Delsarte–Yudin bounds for 117 particles on the sphere S³ with the Riesz repulsion 1/√r

N = 117 classical particles lie on the unit sphere in ℝ⁴, and r is the chord between two. The energy E sums 1/√r over all 6786 pairs, and E₀ is its minimum.

Bounds are rounded outwards (lower ones down, upper ones up). Gaps come from the printed bounds, and shares of the gap are rounded so that they add up.

With t = x·y = 1 − r²/2, a pair has f(t) = 1/(2 − 2t)^(1/4). The zonal polynomials of S³ are P₁ = t, P₂ = (4t² − 1)/3, P₃ = 2t³ − t, P₄ = (16t⁴ − 12t² + 1)/5, P₅ = (16t⁵ − 16t³ + 3t)/3, P₆ = (64t⁶ − 80t⁴ + 24t² − 1)/7, P₇ = 16t⁷ − 24t⁵ + 10t³ − t, … By the addition theorem, each structure factor S_k = 1 + (2/117) Σ_pairs P_k(t) is a sum of squares. For h = Σ c_k P_k,
E = 6844.5 c₀ − 58.5 h(1) + Σ_pairs (f − h) + 58.5 Σ_(k≥1) c_k S_k,
so E₀ ≥ 6844.5 c₀ − 58.5 h(1) if h ≤ f and c₁, c₂, … ≥ 0.

Where should h touch f? The uniform moments are ⟨t^j⟩ = 0, 1/4, 0, 1/8, 0, 5/64, 0, 7/128, 0, … If S₁ to S_m vanished, a particle's 116 partners would have Σ t^j = 117⟨t^j⟩ − 1 = −1, 113/4, −1, 109/8, −1, 521/64, −1, 691/128, −1, … up to j = m. Rule m, the Gauss or Radau quadrature for these sums, puts w partners at each root t of a polynomial. As f's derivatives are nonnegative, its Hermite interpolant there is an h ≤ f. Each has c_k ≥ 0, and proves E₀ ≥ 58.5 Σ w f. The last column is the rule's own 1 + Σ w P_(m+1)(t), which no real configuration can make negative. The table skips some m, and its entries are calculated from the unrounded t and w.
m | polynomial | t (w) | f(t) | lower bound | S_(m+1)
1 | 116t + 1 | −0.009 (116) | 0.8391 | 5694 | −38
2 | (t + 1)(460t − 109) | −1 (23.03), 0.237 (92.97) | 0.7071, 0.8997 | 5845 | −42
3 | 448t² + 12t − 109 | −0.507 (57.44), 0.480 (58.56) | 0.7590, 0.9903 | 5942.7 | −22
4 | (t + 1)(654t² − 194t − 109) | −1 (8.15), −0.286 (64.1), 0.583 (43.74) | 0.7071, 0.7896, 1.046 | 5975.7 | −23
6 | (t + 1)(1552t³ − 462t² − 582t + 77) | −1 (3.76), −0.549 (37.67), 0.125 (50.92), 0.722 (23.66) | 0.7071, 0.7537, 0.8695, 1.158 | 6008.7 | −15
7 | 1392t⁴ + 160t³ − 984t² − 60t + 77 | −0.815 (15.42), −0.331 (40.7), 0.269 (41.75), 0.762 (18.12) | 0.7245, 0.7829, 0.9095, 1.204 | 6015.36 | −9.3
9 | 992t⁵ + 240t⁴ − 896t³ − 144t² + 150t + 9 | −0.874 (8.88), −0.531 (26.95), −0.058 (37), 0.423 (30), 0.798 (13.18) | 0.7187, 0.7560, 0.8291, 0.9648, 1.254 | 6019.647 | −4.5
10 | (t + 1)(9024t⁵ − 400t⁴ − 7520t³ + 240t² + 1128t − 15) | −1 (1.08), −0.794 (13.22), −0.433 (28.06), 0.013 (34.16), 0.454 (27.09), 0.803 (12.4) | 0.7071, 0.7266, 0.7686, 0.8437, 0.9782, 1.263 | 6020.070 | −1.2
11 | 1664t⁶ + 1344t⁵ − 1520t⁴ − 1120t³ + 288t² + 168t − 5 | −0.948 (2.77), −0.749 (13.85), −0.402 (27.39), 0.029 (33.15), 0.459 (26.54), 0.804 (12.3) | 0.7118, 0.7312, 0.7728, 0.8470, 0.9804, 1.264 | 6020.113 | 8.0
At m = 12, the rule has a root outside (−1, 1). Rule 11 has S₁₃ = 6.1, S₁₄ = −6.4, S₁₅ = −0.44, S₁₆ = 1.7, S₁₇ = 0.28.

For an explicit h of degree 6, round the nodes to −1, −0.5, −0.5, 0.1, 0.1, 0.7, 0.7 (doubled where h is tangent). Calculated unrounded and shown to 5 decimals, f's divided differences are
order 0: 0.70711, 0.75984, 0.75984, 0.86334, 0.86334, 1.13622, 1.13622
order 1: 0.10546, 0.12664, 0.17251, 0.23982, 0.4548, 0.94685
order 2: 0.04236, 0.07645, 0.11218, 0.3583, 0.82008
order 3: 0.03099, 0.05956, 0.2051, 0.76963
order 4: 0.02598, 0.12128, 0.47044
order 5: 0.05606, 0.29097
order 6: 0.13818
h = 0.70711 + 0.10546(t + 1) + 0.04236(t + 1)(t + 0.5) + 0.03099(t + 1)(t + 0.5)² + 0.02598(t + 1)(t + 0.5)²(t − 0.1) + 0.05606(t + 1)(t + 0.5)²(t − 0.1)² + 0.13818(t + 1)(t + 0.5)²(t − 0.1)²(t − 0.7)
= 0.84074 + 0.21285t + 0.12561t² + 0.04814t³ + 0.07162t⁴ + 0.20806t⁵ + 0.13818t⁶
= 0.89189 + 0.30194 P₁ + 0.19279 P₂ + 0.1281 P₃ + 0.07636 P₄ + 0.03901 P₅ + 0.01511 P₆.
Here f − h = (t + 1)(t + 0.5)²(t − 0.1)²(t − 0.7)² f⁽⁷⁾(ξ)/5040 ≥ 0, h(1) = 1.6452 and E₀ ≥ 6008.

Rule 11 violates S₁₄ ≥ 0. Linear programs go further, with h ≤ f proved in interval arithmetic.
degree | k > 11 held at S_k ≈ 0 | nearest shells t (w) with w ≥ 0.01, uncertified | lower bound | next S_k ≤ −0.002 (k ≤ 32) | seconds
14 | 14 | 0.047 (30.68), 0.462 (26.1), 0.804 (12.25) | 6020.129 | S₁₅ = −3.7 | 0.09
15 | 13, 14, 15 | 0.109 (20.38), 0.468 (25.1), 0.805 (12.18) | 6020.150 | S₁₆ = −2.6 | 0.1
16 | 14, 15, 16 | 0.218 (12.71), 0.481 (22.74), 0.806 (12.02) | 6020.194 | S₁₇ = −1.8 | 0.1
17 | 13, 14, 15, 16, 17 | 0.284 (12.1), 0.493 (20.28), 0.806 (11.93) | 6020.218 | S₁₈ = −0.83 | 0.1
32 | 13, 14, 15, 16, 17, 18, 21, 22, 25, 26, 27, 28 | 0.306 (12.28), 0.497 (19.24), 0.806 (11.9) | 6020.224 | – | 0.2

The best of 779 numerical descents has, numerically, 45 kinds of site, with t from −1 to 0.846. Its verified energy gives 6020.224 ≤ E₀ ≤ 6020.398. Random positions average 6102.70, so the correlation energy (the amount that the upper bound saves) is 82.30. Relative to the correlation energy, the gap is 397% at degree 1, 213% at 2, 94% at 3, 54% at 4, 14% at 6, 6.1% at 7, 0.91% at 9, 0.40% at 10, 0.35% at 11, 0.33% at 14, 0.30% at 15, 0.25% at 16, 0.22% at 17 and 0.21% at 32.

Of the remaining gap of 0.174, Σ (f − h) supplies 34.0% (all shares are uncertified, and from unrounded values). Here the trial's pairs are assigned to the relaxed optimum's nearest shell in t, for the first 7 of 12:
r | partners, relaxed | partners, trial | share of gap
0.622 | 11.9 | 11.86 | 29.7%
1.003 | 19.2 | 19.42 | 3.9%
1.178 | 12.3 | 12 | 0.3%
1.416 | 27.9 | 27.66 | 0.1%
1.500 | 1.38 | 1.62 | under 0.1%
1.619 | 11.6 | 11.91 | under 0.1%
1.734 | 18.4 | 18.29 | under 0.1%
The S_k supply 66.0%, with 16.0% from those that the next table leaves out. Forbidding P_k at degree 32 adds the last column to the relative gap. A 0 means zero within the solvers' tolerance.
k | c_k | relaxed S_k | trial S_k | share of gap | loss
1 | 0.314 | 0 | 6.5×10⁻⁸ | under 0.1% | 1100%
2 | 0.217 | 0 | 4.8×10⁻⁵ | 0.4% | 336%
8 | 0.0168 | 0 | 0.022 | 12.2% | 5.4%
9 | 0.00700 | 0 | 0.075 | 17.8% | 2.1%
10 | 0.00185 | 0 | 0.21 | 13.4% | 0.28%
11 | 0 | 0.87 | 0.56 | 0% | 0
12 | 0 | 8.3 | 8.0 | 0% | 0
13 | 0.000623 | 0 | 0.15 | 3.1% | 0.016%
14 | 0.00109 | 0 | 0.084 | 3.1% | 0.099%

No slack term can exceed the gap, so a ground state has every r ≥ 0.28 (by interval bounds on the last f − h; the trial's least is 0.555) and S₁ ≤ 0.174/(58.5c₁) ≤ 0.0095, or |Σx| ≤ 1.1.